Three lower bounds compared for a quadratic potential with a 1/r³ core in three dimensions

(a) A particle in three dimensions has H = −∇² + V with V = r²/5 + 1/(4r³) (ħ²/2m = 1). E₀ is its lowest energy. Bound E₀ by a solvable potential, by a factorization and by Temple's inequality.
(b) E₀ is its lowest energy with angular momentum ℓ = 1. The rest is as in (a).

Bounds are rounded outwards (lower ones down, upper ones up), and energy variances are rounded up. Gaps, percentages and ratios of misses come from the rounded numbers as printed.

(a) The ground state has no node, so work among radial states. Here ∇²ψ = ψ″ + 2ψ′/r, with weight r².

The Kratzer potential V₀ = 2/r² − 5/r has levels eₙ = −25/(4(n + 2)²). Since
  r³(V − V₀ − 113/40) = r⁵/5 − 113r³/40 + 5r² − 2r + 1/4 = (r − 2)²[(49/64)(r − 2/7)² + r³/5 + r²/32] + r⁴/320 ≥ 0
min–max gives E₀ ≥ −25/16 + 113/40 = 101/80.

For real W(r), integrating ‖ψ′ + Wψ‖² by parts gives H = A†A + U, with A = d/dr + W and U = V + div W − W², where div W = W′ + 2W/r (it is enough to treat ψ that vanish near r = 0). As A†A ≥ 0, E₀ ≥ inf U, and a number lies under U if the difference can be written with no negative term. With W = kr + b + a/r, U = (1/5 − k²)r² − 2bkr − 2ak − b² + 3k + (2b − 2ab)/r + (a − a²)/r² + 1/(4r³), and inf U is largest near a = −0.478, b = 0.185 and k = 0.405. For W = 2r/5 + 11/60 − 7/(15r),
  div W = 6/5 + 11/(30r) − 7/(15r²) and W² = 4r²/25 + 11r/75 − 1223/3600 − 77/(450r) + 49/(225r²)
  U = r²/25 − 11r/75 + 5543/3600 + 121/(225r) − 154/(225r²) + 1/(4r³)
  r³(U − 1471/960) = r⁵/25 − 11r⁴/75 + 107r³/14400 + 121r²/225 − 154r/225 + 1/4 = (r − 7/8)²[(r − 2)²(r/25 + 61/768) + r²/256 + r/2880 + 89/30720] + (1/2048)(r − 119/40)² + 11/51200 ≥ 0
so E₀ ≥ 1471/960 > 1.532.

Let E₁ be the next level in this sector. The isotonic potential V₀ = 49r²/256 + 57/(256r²) has levels eₙ = (7/16)(4n + 27/8). Since
  r³(V − V₀ + 1/16) = 11r⁵/1280 + r³/16 − 57r/256 + 1/4 = (r − 1)²(11r³/1280 + 11r²/640 + 113r/1280 + 51/320) + r/128 + 29/320 ≥ 0
min–max gives E₁ ≥ 413/128 − 1/16 = 405/128 > 25/8. If E₁ ≥ ρ, then (H − E₀)(H − ρ) ≥ 0, so a state of mean energy η < ρ and variance σ² gives Temple's bounds η − σ²/(ρ − η) ≤ E₀ ≤ η.

For ψ = φ = r² e^(−3r/2), (H + 9/4)ψ = (r²/5 + 9/r − 6/r² + 1/(4r³))φ. Averaging over the normalized φ², ⟨rⁿ⁺¹⟩/⟨rⁿ⟩ = (n + 7)/3, so ⟨1/r⁶⟩ = 81/80, ⟨1/r⁵⟩ = 27/80, ⟨1/r⁴⟩ = 9/40, ⟨1/r³⟩ = 9/40, ⟨1/r²⟩ = 3/10, ⟨1/r⟩ = 1/2, ⟨r⟩ = 7/3, ⟨r²⟩ = 56/9 and ⟨r⁴⟩ = 560/9. Then
  (ψ, (H + 9/4)ψ) = ⟨r²/5 + 9/r − 6/r² + 1/(4r³)⟩ = 56/45 + 9/2 − 9/5 + 9/160 = 5761/1440
  ‖(H + 9/4)ψ‖² = ⟨r⁴/25 + 18r/5 − 12/5 + 1/(10r) + 81/r² − 108/r³ + 81/(2r⁴) − 3/r⁵ + 1/(16r⁶)⟩ = 112/45 + 42/5 − 12/5 + 1/20 + 243/10 − 243/10 + 729/80 − 81/80 + 81/1280 = 192409/11520
so η = −9/4 + 5761/1440 = 2521/1440 and σ² = 192409/11520 − (5761/1440)² < 0.697. Thus E₀ ≥ 2521/1440 − 0.697/(25/8 − 2521/1440) > 1.243.

So 1.532 ≤ E₀ ≤ 1.751, a gap of 19% of the zero-point energy (1.14). Numerically (uncertified) E₀ ≈ 1.5684. On the same scale the lower bounds 1.262, 1.532 and 1.243 miss it by 27%, 3.2% and 29%, and the upper by 16%. Here the factorization comes 0.3064/0.0364 ≈ 8.4 times closer than the solvable potential.

(b) Writing ψ = rYf(r), with Y a spherical harmonic, makes f a radial function in 5 dimensions, with ∇²f = f″ + 4f′/r and weight r⁴.

The Kratzer potential V₀ = 22/(9r²) − 64/(9r) has levels eₙ = −1024/(9(3n + 8)²). Since
  r³(V − V₀ − 11/3) = r⁵/5 − 11r³/3 + 64r²/9 − 22r/9 + 1/4 = (r − 7/3)²[(2503/2790)(r − 558/2503)² + r³/5 + 101r²/2790] + (8000/67581)(r − 99/400)² ≥ 0
min–max gives E₀ ≥ −16/9 + 11/3 = 17/9.

For real W(r), integrating ‖f′ + Wf‖² by parts gives H = A†A + U, with A = d/dr + W and U = V + div W − W², where div W = W′ + 4W/r (it is enough to treat f that vanish near r = 0). With W = ar, U = (1/5 − a²)r² + 5a + 1/(4r³), and inf U is largest near a = 0.442. For W = 11r/25,
  div W = 11/5 and W² = 121r²/625
  U = 4r²/625 + 11/5 + 1/(4r³)
  r³(U − 1127/500) = 4r⁵/625 − 27r³/500 + 1/4 = (r − 9/4)²(4r³/625 + 18r²/625 + 27r/625 + 243/5000) + 317/80000 ≥ 0
so E₀ ≥ 1127/500 = 2.254.

The isotonic potential V₀ = 121r²/625 + 459/(2500r²) has levels eₙ = (11/25)(4n + 128/25). Since
  r³(V − V₀ + 2/625) = 4r⁵/625 + 2r³/625 − 459r/2500 + 1/4 = (r − 3/2)²(4r³/625 + 12r²/625 + 29r/625 + 12/125) + 17/500 ≥ 0
min–max gives E₁ ≥ 2508/625 − 2/625 = 2506/625 > 4.

For f = φ = r e^(−3r/2), (H + 9/4)f = (r²/5 + 9/r − 4/r² + 1/(4r³))φ. Averaging over the normalized φ², ⟨rⁿ⁺¹⟩/⟨rⁿ⟩ = (n + 7)/3, so ⟨1/r⁶⟩ = 81/80, ⟨1/r⁵⟩ = 27/80, ⟨1/r⁴⟩ = 9/40, ⟨1/r³⟩ = 9/40, ⟨1/r²⟩ = 3/10, ⟨1/r⟩ = 1/2, ⟨r⟩ = 7/3, ⟨r²⟩ = 56/9 and ⟨r⁴⟩ = 560/9. Then
  (f, (H + 9/4)f) = ⟨r²/5 + 9/r − 4/r² + 1/(4r³)⟩ = 56/45 + 9/2 − 6/5 + 9/160 = 1325/288
  ‖(H + 9/4)f‖² = ⟨r⁴/25 + 18r/5 − 8/5 + 1/(10r) + 81/r² − 72/r³ + 41/(2r⁴) − 2/r⁵ + 1/(16r⁶)⟩ = 112/45 + 42/5 − 8/5 + 1/20 + 243/10 − 81/5 + 369/80 − 27/40 + 81/1280 = 49397/2304
so η = −9/4 + 1325/288 = 677/288 and σ² = 49397/2304 − (1325/288)² < 0.274. Thus E₀ ≥ 677/288 − 0.274/(4 − 677/288) > 2.184.

So 2.254 ≤ E₀ ≤ 2.351, a gap of 5.2% of the height above the bottom of the well (1.86). Numerically (uncertified) E₀ ≈ 2.2881. On the same scale the lower bounds 1.888, 2.254 and 2.184 miss it by 22%, 1.8% and 5.6%, and the upper by 3.4%. Here the factorization comes 0.1041/0.0341 ≈ 3.1 times closer than Temple's inequality.